N-representability conditions along a potential curve: starting from one C–F σ bond and one C–H σ bond of the cation [B+]=CF

We compare three geometries.
A. The cation CHBF⁺ (SMILES [B+]=CF). Bond lengths in Å: C–F 1.28; C–H 1.13.
B. The cation CHBF⁺, with its C–F bond stretched from 1.28 to 1.50 Å. Bond lengths in Å: C–H 1.13.
C. The cation CHBF⁺, with its C–F bond stretched from 1.28 to 1.80 Å. Bond lengths in Å: C–H 1.13.

We keep 4 electrons in 4 localized RHF/cc-pVDZ orbitals, and freeze the other 16. Filled in the mean field: 1 = σ(C–H), 2 = σ(C–F). Empty: 3 = σ*(C–F), 4 = σ*(C–H).

H = Σ h_pq E_pq + ½ Σ (pq|rs)(E_pq E_rs − δ_qr E_ps), where E_pq = a_p†a_q + b_p†b_q, and a and b annihilate up and down electrons. Our bounds are for this finite model, defined by these rounded integrals, with h_pq = h_qp, (pq|rs) = (qp|rs) = (rs|pq) and all others zero. Repulsion integrals under 12 were replaced by their mean field. All energies are in millihartree. H leaves out the nuclear repulsion and the frozen electrons' energy, which change with the geometry, so only the gaps can be compared between geometries. Each integral is given at A/B/C.
h11 = −2550/−2487/−2416, h22 = −3340/−2774/−2255, h33 = −1955/−1970/−1904, h44 = −1672/−1604/−1528, h12 = −114/−108/−87, h13 = −77/−67/−53, h14 = −212/−185/−160, h23 = 0/−57/−116, h24 = −40/−44/−33, h34 = −31/−39/−34
(11|11) = 700/697/695, (11|22) = 408/379/351, (11|33) = 448/431/408, (11|44) = 630/629/628, (22|22) = 948/797/636, (22|33) = 764/691/602, (22|44) = 400/365/334, (33|33) = 696/666/618, (33|44) = 434/412/385, (44|44) = 631/634/636
(12|12) = 0/0/14, (13|13) = 25/24/24, (14|14) = 152/150/149, (23|23) = 193/205/215, (24|24) = 0/0/12, (34|34) = 24/22/20
(11|12) = 14/0/0, (11|14) = 20/21/23, (11|23) = 76/93/112, (11|24) = 20/22/24, (11|34) = 18/13/0, (22|12) = 0/21/27, (22|13) = 38/34/26, (22|14) = 96/82/69, (22|23) = −138/−114/−90, (33|12) = 0/17/23, (33|13) = 24/24/23, (33|14) = 110/103/93, (33|23) = −51/−38/−34, (44|14) = −20/−25/−28, (44|23) = 69/86/103, (44|24) = 16/19/23, (44|34) = 15/0/0
(12|13) = 14/15/18, (12|14) = 0/0/14, (12|34) = 12/12/12, (13|34) = 19/18/17, (14|23) = 33/38/41, (14|34) = −12/0/0, (24|34) = 14/14/13

We want one set of conditions that bounds the energy E of the lowest singlet well at all three geometries. Which are needed where? The variational 2-RDM (two-electron reduced density matrix) lower bound, or bootstrap, is a semidefinite program. Its unknowns are the one- and two-body moments (expectation values), and it minimizes ⟨H⟩ under conditions that the true state meets. The moments that it finds, the minimizer, need not be those of any state. They can be taken real, and averaged over spin rotations. We start with the sum rules ⟨N⟩ = 4, ⟨E_pq N⟩ = 4⟨E_pq⟩ and ⟨S²⟩ = 0, and with ⟨O†O⟩ ≥ 0 for every O that removes two electrons (the P condition), adds two (Q) or moves one (G). At each step we try further conditions, going on to larger ones, up to a limit, if none gains much. We shortlist them by their results, and from that list keep the cheapest that lowers the largest gap at least two thirds as much as the best.

For orbital 1, say, n1 = E11, m1 = 2 − n1, S1 is its spin, and z1, s1 and d1 project on zero, single and double occupation. Numbers are computed in floating point unless they are called proved. Proved bounds are rounded outwards. Unproved energies and gains can be off by 1 in their last digit, as we round them so that they add up. Working uses the printed numbers, an expectation value given without working uses the unrounded moments, and a 0 may be a small number rounded.

The upper bounds come from trial states. Their main configurations are given as the number of electrons in each orbital, with their weights rounded down.
At A, the lowest singlet eigenvector is at −8529.802, with 2200 98.5%, 0202 0.81%, 2020 0.52%, 1111 0.05%.
At B, the lowest singlet eigenvector is at −7553.553, with 2200 97.5%, 2020 1.4%, 0202 0.78%, 1111 0.10%.
At C, the lowest singlet eigenvector is at −6700.876, with 2200 94.0%, 2020 4.9%, 0202 0.73%, 1111 0.14%, 2110 0.07%, 0022 0.04%.

Step 1. P, Q and G leave gaps of 0.406, 0.650 and 1.009.

We look at A. We show a few of the moments, rounded, in units of 10⁻⁵. We mostly pick ones that differ a lot from the trial state's, or that a test below depends on.
moment | meaning | trial state | minimizer
m1m2 | holes in σ(C–H) times holes in σ(C–F) | 86 | 472
m1n3 | holes in σ(C–H) times electrons in σ*(C–F) | 129 | 510
m1n4 | holes in σ(C–H) times electrons in σ*(C–H) | 3354 | 3445
m2n4 | holes in σ(C–F) times electrons in σ*(C–H) | 87 | 448
n3n4 | electrons in σ*(C–F) times electrons in σ*(C–H) | 78 | 468
E31² | a pair from σ(C–H) to σ*(C–F) | −2085 | −3417
E32² | a pair from σ(C–F) to σ*(C–F) | −14554 | −14660
Against the trial state, the minimizer changes the terms of H that move no electrons by +0.55. Among the others, it saves most on moving a pair from σ(C–H) to σ*(C–F) (−0.33), then a pair from σ(C–F) to σ*(C–F) (−0.20), then a pair from σ(C–H) to σ*(C–H) (−0.17).
With K = n3 + n4 electrons excited, ⟨K(K − 1)⟩/⟨K⟩ would be 1 for double excitations alone. It is 1.01 in the trial state and 1.28 in the minimizer, whose excitations come in larger bunches.

To find the numbered tests, we scan thousands of simple inequalities at the minimizer, and pick a few that it breaks, favouring short ones with a large estimated gain.

(1) An odd number of electrons in σ(C–H), σ*(C–F) and σ*(C–H) leaves a net spin. With Y = m1 − n3 − n4 + 1 and T = S1 − S3 + S4, Y + 2Tz is odd, so its square is at least 1, and averaging over rotations gives 3Y² + 4T² ≥ 3.
⟨Y²⟩ = ⟨1 + 3 m1 − n3 − n4 + 2 z1 + 2 d3 + 2 d4 − 2 m1n3 − 2 m1n4 + 2 n3n4⟩ = 100000 + 3(1761) − 1180 − 1752 + 2(861) + 2(571) + 2(837) − 2(510) − 2(3445) + 2(468) = 99915
⟨T²⟩ = ⟨¾ s1 + ¾ s3 + ¾ s4 − 2 S1·S3 + 2 S1·S4 − 2 S3·S4⟩ = ¾(39) + ¾(37) + ¾(78) − 2(−10) + 2(−37) − 2(20) = 21.5
⟨3Y² + 4T² − 3⟩ = 3(99915) + 4(21.5) − 300000 = −169, which is impossible. The trial state gives 8.9.

We look at B.
moment | meaning | trial state | minimizer
z1 | σ(C–H) empty | 815 | 865
m1m2 | holes in σ(C–H) times holes in σ(C–F) | 175 | 683
n3n4 | electrons in σ*(C–F) times electrons in σ*(C–H) | 165 | 679
S1·S4 | spin correlation of σ(C–H) and σ*(C–H) | −82 | −71
E31² | a pair from σ(C–H) to σ*(C–F) | −2365 | −4340
Against the trial state, the minimizer changes the terms of H that move no electrons by +0.97. Among the others, it saves most on moving a pair from σ(C–H) to σ*(C–F) (−0.47), then two electrons from σ(C–H) and σ(C–F) to σ*(C–F) and σ*(C–H) (−0.38), then a pair from σ(C–F) to σ*(C–F) (−0.33).
⟨K(K − 1)⟩/⟨K⟩ is 1.23, against 1.02 in the trial state.

(2) The spin of σ*(C–H) can couple to σ(C–H) only while that holds one electron, and S1·S4 is −¾ in a singlet and ¼ in a triplet. So S1·S4 ≥ −¾ s1.
⟨¾ s1 + S1·S4⟩ = ¾(82) + (−71) = −9.5, which is impossible. The trial state gives 9.5.

We look at C.
moment | meaning | trial state | minimizer
z1 | σ(C–H) empty | 799 | 864
m1m2 | holes in σ(C–H) times holes in σ(C–F) | 358 | 789
n3n4 | electrons in σ*(C–F) times electrons in σ*(C–H) | 344 | 793
S1·S3 | spin correlation of σ(C–H) and σ*(C–F) | 17 | 82
E31E42 | electrons from σ(C–H) to σ*(C–F) and from σ(C–F) to σ*(C–H) | 2583 | −1022
Against the trial state, the minimizer changes the terms of H that move no electrons by +1.28. Among the others, it saves most on moving two electrons from σ(C–H) and σ(C–F) to σ*(C–F) and σ*(C–H) (−0.82), then a pair from σ(C–H) to σ*(C–F) (−0.52), then a pair from σ(C–H) to σ*(C–H) (−0.41).

(3) W = 2 S1·S4 − S1·S3 vanishes unless σ(C–H) has an unpaired electron. If only orbital 4 has one too, W ≥ −3/2, and if only 3 has, W ≥ −¼. If both have, W is ¼ in the quartet and −¼ ± ½√7 in the doublets. So, rounding down, W ≥ −(13/8) s1.
⟨(13/8) s1 + 2 S1·S4 − S1·S3⟩ = (13/8)(152) + 2(−118) − 82 = −71, which is impossible. The trial state gives 43. Mixing in 71/114 ≈ 62% of the trial state would repair it, so alone it can close at most that much of the gap.

(4) The spin of σ(C–H) can't pair fully with σ(C–F) and σ*(C–H) at once. They have spin j ≤ 1, and its product with a spin ½ is at least −(j + 1)/2. So S1·(S2 + S4) ≥ −s1.
⟨s1 + S1·S2 + S1·S4⟩ = 152 + (−79) + (−118) = −45, which is impossible. The trial state gives 27.7.

Erdahl's T1 condition is ⟨O†O + OO†⟩ ≥ 0 for any sum O of products of three annihilators. The three-body terms cancel. T2 is like T1, but for products of a creator followed by two annihilators. T2′ extends T2 by letting each of its two squares add its own single annihilators, on any of the same orbitals, to O. Braces limit O to some orbitals. Three sets in braces give the orbitals for each of O's three factors. Doublet or quartet limits O to that spin.
A condition's cost is its number of Lagrange multipliers: one for an equation or inequality, and r(r + 1)/2 for each spin block with r rows, which makes 424 for P, Q and G. Its gain is the rise in the bound when we add it and solve again.
To search for good orbitals for a type of condition, we estimate the gains of many choices at one geometry, solve with up to three of the most promising, and list the best at that geometry. Other candidates may just take the orbitals of a numbered test. In all we solve with 27 conditions, and list 14. From a long list like this one we also drop some at random, but never the best of all at that geometry.
condition | cost | gain at A | gain at B | gain at C | largest gap
(1) alone | 1 | 0.044 | 0.027 | 0.000 | 1.009
(3) alone | 1 | 0.000 | 0.006 | 0.032 | 0.977
T1 on {2,3} | 3 | 0.020 | 0.013 | 0.000 | 1.009
quartet T2 on {2,3} | 3 | 0.048 | 0.034 | 0.006 | 1.003
T1 on {1,2} | 3 | 0.000 | 0.000 | 0.000 | 1.009
(1) for every choice of orbitals | 12 | 0.044 | 0.028 | 0.002 | 1.007
(2) for every choice of orbitals | 12 | 0.044 | 0.028 | 0.002 | 1.007
(4) for every choice of orbitals | 12 | 0.002 | 0.000 | 0.014 | 0.995
(3) for every choice of orbitals | 24 | 0.033 | 0.022 | 0.032 | 0.977
T2 on {1,3,4}†{2}{3} | 27 | 0.057 | 0.047 | 0.081 | 0.928
T1 on {1,2,3} | 37 | 0.195 | 0.293 | 0.433 | 0.576
T2 on {1,2}†{4}{1,2} | 46 | 0.043 | 0.064 | 0.289 | 0.720
T1 on {2}{1,4}{2,3,4} | 51 | 0.225 | 0.355 | 0.392 | 0.617
T2′ on {1,2}†{1}{4} | 58 | 0.027 | 0.020 | 0.024 | 0.985
We keep T1 on {1,2,3}, and the gaps become 0.211, 0.357 and 0.576.

Step 2. The largest gap is at C. The unit is now 10⁻⁴.
moment | meaning | trial state | minimizer
m2n4 | holes in σ(C–F) times electrons in σ*(C–H) | 35 | 137
n3n4 | electrons in σ*(C–F) times electrons in σ*(C–H) | 34 | 136
E32² | a pair from σ(C–F) to σ*(C–F) | −4341 | −4362
E21E43 | electrons from σ(C–H) to σ(C–F) and from σ*(C–F) to σ*(C–H) | −143 | −240
E31E42 | electrons from σ(C–H) to σ*(C–F) and from σ(C–F) to σ*(C–H) | 258 | 49
⟨K(K − 1)⟩/⟨K⟩ is 1.19, against 1.03 in the trial state.

(5) This tests the amplitude for moving a pair from σ(C–F) to σ*(C–F) with the T2 operators u = E43a2, v = E12a2 and w = E13a3, writing (u,v) for ⟨u†v + vu†⟩.
(u,u) = ⟨n3 − ½ m2n3 + ½ m2n4 − ½ n3n4 − 2 S3·S4⟩ = 1035 − ½(2042) + ½(137) − ½(136) − 2(−4) = 22.5
(v,v) = ⟨½ m1 + z2 − ½ m1m2⟩ = ½(185) + 505 − ½(137) = 529
(w,w) = ⟨1 − ½ m1 − n3 + d3 + ½ m1n3⟩ = 10000 − ½(185) − 1035 + 507 + ½(143) = 9451
(u,v) = ⟨½ E21E43⟩ = ½(−240) = −120
(u,w) = ⟨−½ E31E42 − ½ E41E32⟩ = −½(49) − ½(−818) = 384.5
(v,w) = ⟨½ E32²⟩ = ½(−4362) = −2181
For O = 13u + 11v + 2w, (O,O) = 169(22.5) + 121(529) + 4(9451) + 286(−120) + 52(384.5) + 44(−2181) = −4674.5, which is impossible. The trial state gives 6341.

We can ask that a few orbitals have a positive reduced density matrix, with only the electron numbers and spins that the other orbitals can complete. Its higher moments are new unknowns, shared with any other condition on those orbitals.
We solve with 16 conditions, and list 7.
condition | cost | gain at A | gain at B | gain at C | largest gap
(5) with any coefficients | 6 | 0.047 | 0.065 | 0.043 | 0.533
T2′ on {3}†{2}{3} | 22 | 0.023 | 0.014 | 0.000 | 0.576
T1 on {1,3,4} | 37 | 0.043 | 0.032 | 0.019 | 0.557
quartet T2 on {1,2,4} | 45 | 0.141 | 0.177 | 0.081 | 0.495
T2 on {3,4}†{4}{1,2} | 46 | 0.059 | 0.074 | 0.063 | 0.513
T2′ on {2,4}†{1}{4} | 58 | 0.004 | 0.011 | 0.013 | 0.563
density matrix of {1,2,4} | 78 | 0.147 | 0.196 | 0.170 | 0.406
We keep the density matrix of {1,2,4}, and the gaps become 0.064, 0.161 and 0.406.

Step 3. The largest gap is at C.
moment | meaning | trial state | minimizer
m1m2 | holes in σ(C–H) times holes in σ(C–F) | 36 | 71
m2n4 | holes in σ(C–F) times electrons in σ*(C–H) | 35 | 71
n3n4 | electrons in σ*(C–F) times electrons in σ*(C–H) | 34 | 70
E21E43 | electrons from σ(C–H) to σ(C–F) and from σ*(C–F) to σ*(C–H) | −143 | −216
E31E42 | electrons from σ(C–H) to σ*(C–F) and from σ(C–F) to σ*(C–H) | 258 | 125

(6) This tests the amplitude for moving two electrons from σ(C–H) and σ*(C–F) to σ(C–F) and σ*(C–H) with the T2 operators u = E21a4, v = E34a4 and w = E12a4.
(u,u) = ⟨m1 − ½ m1m2 − ½ m1n4 + ½ m2n4 − 2 S1·S2⟩ = 183 − ½(71) − ½(340) + ½(71) − 2(−2) = 17
(v,v) = ⟨½ n3 + d4 − ½ n3n4⟩ = ½(1031) + 81 − ½(70) = 561.5
(w,w) = ⟨m2 − ½ m1m2 + ½ m1n4 − ½ m2n4 − 2 S1·S2⟩ = 1028 − ½(71) + ½(340) − ½(71) − 2(−2) = 1131
(u,v) = ⟨½ E21E43⟩ = ½(−216) = −108
(u,w) = ⟨E21²⟩ = 56
(v,w) = ⟨½ E12E43⟩ = ½(−5) = −2.5
For O = 18u + 3v − w, (O,O) = 324(17) + 9(561.5) + 1131 + 108(−108) − 36(56) − 6(−2.5) = −1972.5, which is impossible. The trial state gives 2864.

We solve with 10 conditions, and list 5.
condition | cost | gain at A | gain at B | gain at C | largest gap
(6) with any coefficients | 6 | 0.000 | 0.003 | 0.013 | 0.393
(6) for every choice of orbitals | 24 | 0.000 | 0.003 | 0.013 | 0.393
T2 on {4}†{1,2}{3,4} | 46 | 0.006 | 0.019 | 0.015 | 0.391
T1 on {3}{1,2,3}{1,2,4} | 72 | 0.020 | 0.073 | 0.143 | 0.263
density matrix of {2,3,4} | 78 | 0.013 | 0.024 | 0.077 | 0.329
We keep T1 on {3}{1,2,3}{1,2,4}, and the gaps become 0.044, 0.088 and 0.263.

Step 4. The largest gap is at C.
moment | meaning | trial state | minimizer
m1n3 | holes in σ(C–H) times electrons in σ*(C–F) | 43 | 50
m2n4 | holes in σ(C–F) times electrons in σ*(C–H) | 35 | 42
S1·S4 | spin correlation of σ(C–H) and σ*(C–H) | −11 | −13
E32² | a pair from σ(C–F) to σ*(C–F) | −4341 | −4350
E41E32 | electrons from σ(C–H) to σ*(C–H) and from σ(C–F) to σ*(C–F) | −730 | −802

We solve with 17 conditions, and list 7.
condition | cost | gain at A | gain at B | gain at C | largest gap
density matrix of {1,3} | 15 | 0.000 | 0.000 | 0.000 | 0.263
T1 on {2,3,4} | 37 | 0.000 | 0.000 | 0.001 | 0.262
quartet T2 on {2,3,4} | 45 | 0.000 | 0.001 | 0.012 | 0.251
density matrix of {2,3,4} | 78 | 0.003 | 0.009 | 0.044 | 0.219
T2 on {2,3}†{1,4}{2,3} | 172 | 0.014 | 0.015 | 0.102 | 0.161
T2′ on {2,3,4}†{3}{2,4} | 192 | 0.000 | 0.000 | 0.001 | 0.262
all of T1 | 220 | 0.036 | 0.061 | 0.199 | 0.064
We keep all of T1, and the gaps become 0.008, 0.027 and 0.064.

The non-parallelity error, the largest gap less the smallest, has gone from 0.603 to 0.056. For comparison, P, Q and G would leave 0.009, 0.028 and 0.066 with all of T1 at a cost of 220, or 0.000, 0.000 and 0.001 with all of T2′ at a cost of 2928.

For the conditions that we kept, the Lagrange multipliers write H as a constant plus terms with nonnegative expectation values (a sum-of-squares certificate, too long to print). Rounding them and the trial states, checking in exact arithmetic and rounding the result outwards proves −8529.811 ≤ E(A) ≤ −8529.802, −7553.580 ≤ E(B) ≤ −7553.553 and −6700.940 ≤ E(C) ≤ −6700.875.
Evaluating the certificate in the trial state shows where the remaining gap at C is, rounded so as to add up: 0.001 in P, 0.007 in Q, 0.050 in G, 0.002 in the density matrix of {1,2,4} and 0.004 in all of T1. The other conditions have under 0.001 each.